Binary alloy on the body-centred tetragonal lattice, with V₁, V₂ and W

The infinite body-centred tetragonal lattice consists of the integer points (x, y, z) with all three coordinates even or all odd, with metric R² = x² + y² + 3z². Each site has an occupation n = 0 or 1, and H = Σ V nᵢnⱼ + Σ W nᵢnⱼnₖ, counting each pair once, with couplings labelled by symmetry class. A solute atom has n = 1, and a host atom n = 0. W acts on every image of the triangle (0,0,0), (2,0,0), (1,1,1) (8 per site).

class | R² | example | pairs per site
1 | 4 | (0,0,0) to (2,0,0) | 2
2 | 5 | (0,0,0) to (1,1,1) | 4

Bound the least energy per site E₀ at each concentration θ from 0 to 1, for (V₁, V₂, W) = (−4, 3, 2), (12, 9, 4), (8, 8, 3), (5, 4, −1) and (4, −1, 2).

With spatial averages θ = ⟨n⟩, P = ⟨nᵢnⱼ⟩ and T = ⟨nᵢnⱼnₖ⟩, the energy per site is E = 2V₁P₁ + 4V₂P₂ + 8WT. An inequality that holds in every state of a small cluster can be averaged over all the cluster's symmetry images. That makes it a linear constraint on these moments in any configuration, periodic or not. Below, a, b, c, … are the values on a cluster's sites, in order, and brackets give the classes of their pairs. Coexisting domains of two structures attain the chord between their points (θ, E). Kanamori's method proves a chord to be E₀ by writing E minus the chord as a sum of nonnegative terms.

For (−4, 3, 2), E = −8P₁ + 12P₂ + 16T. A search of periodic cells suggests these structures, with moments (θ, P₁, P₂, T):
I: the pure host; (0, 0, 0, 0); E = 0
II: solute atoms only where x ≡ 0 mod 2 (2-site cell, space group P4/mmm); (1/2, 1/2, 0, 0); E = −4
III: host atoms only where x + y + z ≡ 0 mod 4 (4-site cell, space group I4/mmm); (3/4, 1/2, 1/2, 1/4); E = 6
IV: the pure solute; (1, 1, 1, 1); E = 20

On the triangle a (0,0,0), b (2,0,0), c (1,1,1) [ab in class 1; ac, bc in 2; abc in T], ⟨a(1−b)(1−c) + b(1−a)(1−c)⟩ = 2θ − 2P₁ − 2P₂ + 2T, so L₁ = θ − P₁ − P₂ + T ≥ 0.
Chord I–II is exact, as E + 8θ = 8L₁ + 20P₂ + 8T ≥ 0.
On (0,0,0), (1,1,1) [in class 2], L₂ = ⟨(1−a)(1−b)⟩ = 1 − 2θ + P₂ ≥ 0.
On the tetrahedron a (0,0,0), b (2,0,0), c (1,−1,1), d (1,1,1) [ab, cd in 1; ac, ad, bc, bd in 2], the integer N = a+b+c+d has ⟨N⟩ = 4θ and ⟨N²⟩ = 4θ + 4P₁ + 8P₂, so (N−2)(N−3) ≥ 0 gives L₃ = 3 − 8θ + 2P₁ + 4P₂ ≥ 0.
Chord II–III is exact, as E − (40θ − 24) = 16L₁ + 12L₂ + 4L₃ ≥ 0.
On (0,0,0), (2,0,0) [in class 1], L₄ = ⟨(1−a)(1−b)⟩ = 1 − 2θ + P₁ ≥ 0.
Chord III–IV is exact, as E − (56θ − 36) = 16L₁ + 28L₂ + 8L₄ ≥ 0.

The formation energies E − 20θ are −14 (II) and −9 (III). A linear program at fixed θ also bounds E₀, starting from the range that the one-site moment leaves each term alone (Fréchet's inequalities). The table gives its bound at the θ of II and III as larger clusters are admitted, and the worst gap there, relative to the 7 by which II beats a random arrangement with the same θ, which has E = 3.

θ | 1/2 | 3/4 | gap
each term alone (Fréchet) | −4 | 4 | 29%
plus L on ≤ 3 sites | −4 | 6 | 0
plus L on ≤ 4 sites | −4 | 6 | 0

For (12, 9, 4), E = 24P₁ + 36P₂ + 32T. The candidates are:
I: θ = 0, E = 0
V: solute atoms only where x + y + z ≡ 0 mod 4 (4-site cell, space group I4/mmm); (1/4, 0, 0, 0); E = 0
VI: solute atoms only where 5x + 5y + 2z ≡ 0, 2, 4, 6, 8 mod 20 (10-site cell, space group Cmmm); (1/2, 0, 1/4, 0); E = 9
III: θ = 3/4, E = 38
IV: θ = 1, E = 92

Chord I–V is exact, as E = 24P₁ + 36P₂ + 32T ≥ 0.
On the sites of L₃, N = a+b+c+d has ⟨N⟩ = 4θ and ⟨N²⟩ = 4θ + 4P₁ + 8P₂, so (N−1)(N−2) ≥ 0 gives L₅ = 1 − 4θ + 2P₁ + 4P₂ ≥ 0.
Chord V–VI is exact, as E − (36θ − 9) = 9L₅ + 6P₁ + 32T ≥ 0.
On the tetrahedron a (0,0,0), b (2,0,0), c (1,−1,1), d (1,1,1), add these lines, whose means follow the arrows:
  a + b + c + d → 4θ
  −2(ab + cd) → −4P₁
  −2(ac + ad + bc + bd) → −8P₂
  3(abc + abd + acd + bcd) → 12T
Over 2⁴ states the least sum is 0, so L₆ = θ − P₁ − 2P₂ + 3T ≥ 0.
Chord VI–III is exact, as E − (116θ − 49) = (43/3)L₃ + 6L₄ + (32/3)L₆ ≥ 0.
Chord III–IV is exact, as E − (216θ − 124) = 32L₁ + 68L₂ + 56L₄ ≥ 0.
The formation energies E − 92θ are −23 (V), −37 (VI) and −31 (III).

For (8, 8, 3), E = 16P₁ + 32P₂ + 24T. The candidates are:
I: θ = 0, E = 0
V: θ = 1/4, E = 0
II: θ = 1/2, E = 8
III: θ = 3/4, E = 30
IV: θ = 1, E = 72

Chord I–V is exact, as E = 16P₁ + 32P₂ + 24T ≥ 0.
Chord V–II is exact, as E − (32θ − 8) = 8L₅ + 24T ≥ 0.
Chord II–III is exact, as E − (88θ − 36) = 12L₃ + 8L₆ ≥ 0.
Chord III–IV is exact, as E − (168θ − 96) = 24L₁ + 56L₂ + 40L₄ ≥ 0.
The formation energies E − 72θ are −18 (V), −28 (II) and −24 (III).

For (5, 4, −1), E = 10P₁ + 16P₂ − 8T. The candidates are:
I: θ = 0, E = 0
V: θ = 1/4, E = 0
VI: θ = 1/2, E = 4
IV: θ = 1, E = 18

On (0,0,0), (2,0,0), (1,1,1) [ab in class 1; abc in T], L₇ = ⟨ab(1−c)⟩ = P₁ − T ≥ 0.
Chord I–V is exact, as E = 8L₇ + 2P₁ + 16P₂ ≥ 0.
On the sites of L₆, add:
  −4(a + b + c + d) → −16θ
  4(ab + cd) → 8P₁
  4(ac + ad + bc + bd) → 16P₂
  −3(abc + abd + acd + bcd) → −12T
Over 2⁴ states the least sum is −4, so L₈ = 1 − 4θ + 2P₁ + 4P₂ − 3T ≥ 0.
Chord V–VI is exact, as E − (16θ − 4) = 4L₈ + 2P₁ + 4T ≥ 0.
On the sites of L₁, L₉ = ⟨(1−a)(1−b)(1−c)⟩ = 1 − 3θ + P₁ + 2P₂ − T ≥ 0.
Chord VI–IV is exact, as E − (28θ − 10) = 2L₄ + 8L₉ ≥ 0.
The formation energies E − 18θ are −9/2 (V) and −5 (VI).

For (4, −1, 2), E = 8P₁ − 4P₂ + 16T. The candidates are:
I: θ = 0, E = 0
VI: θ = 1/2, E = −1
III: θ = 3/4, E = 6
IV: θ = 1, E = 20

Chord I–VI is exact, as E + 2θ = 2L₆ + 10P₁ + 10T ≥ 0.
Chord VI–III is exact, as E − (28θ − 15) = (5/3)L₃ + 10L₄ + (16/3)L₆ ≥ 0.
Chord III–IV is exact, as E − (56θ − 36) = 16L₁ + 12L₂ + 24L₄ ≥ 0.
The formation energies E − 20θ are −11 (VI) and −9 (III). At θ = 1/2 the linear program's bound, with Fréchet's inequalities always kept, drops from −1 to −2 without L₆. No other single L matters there.

The searches whose results were kept took 1 s.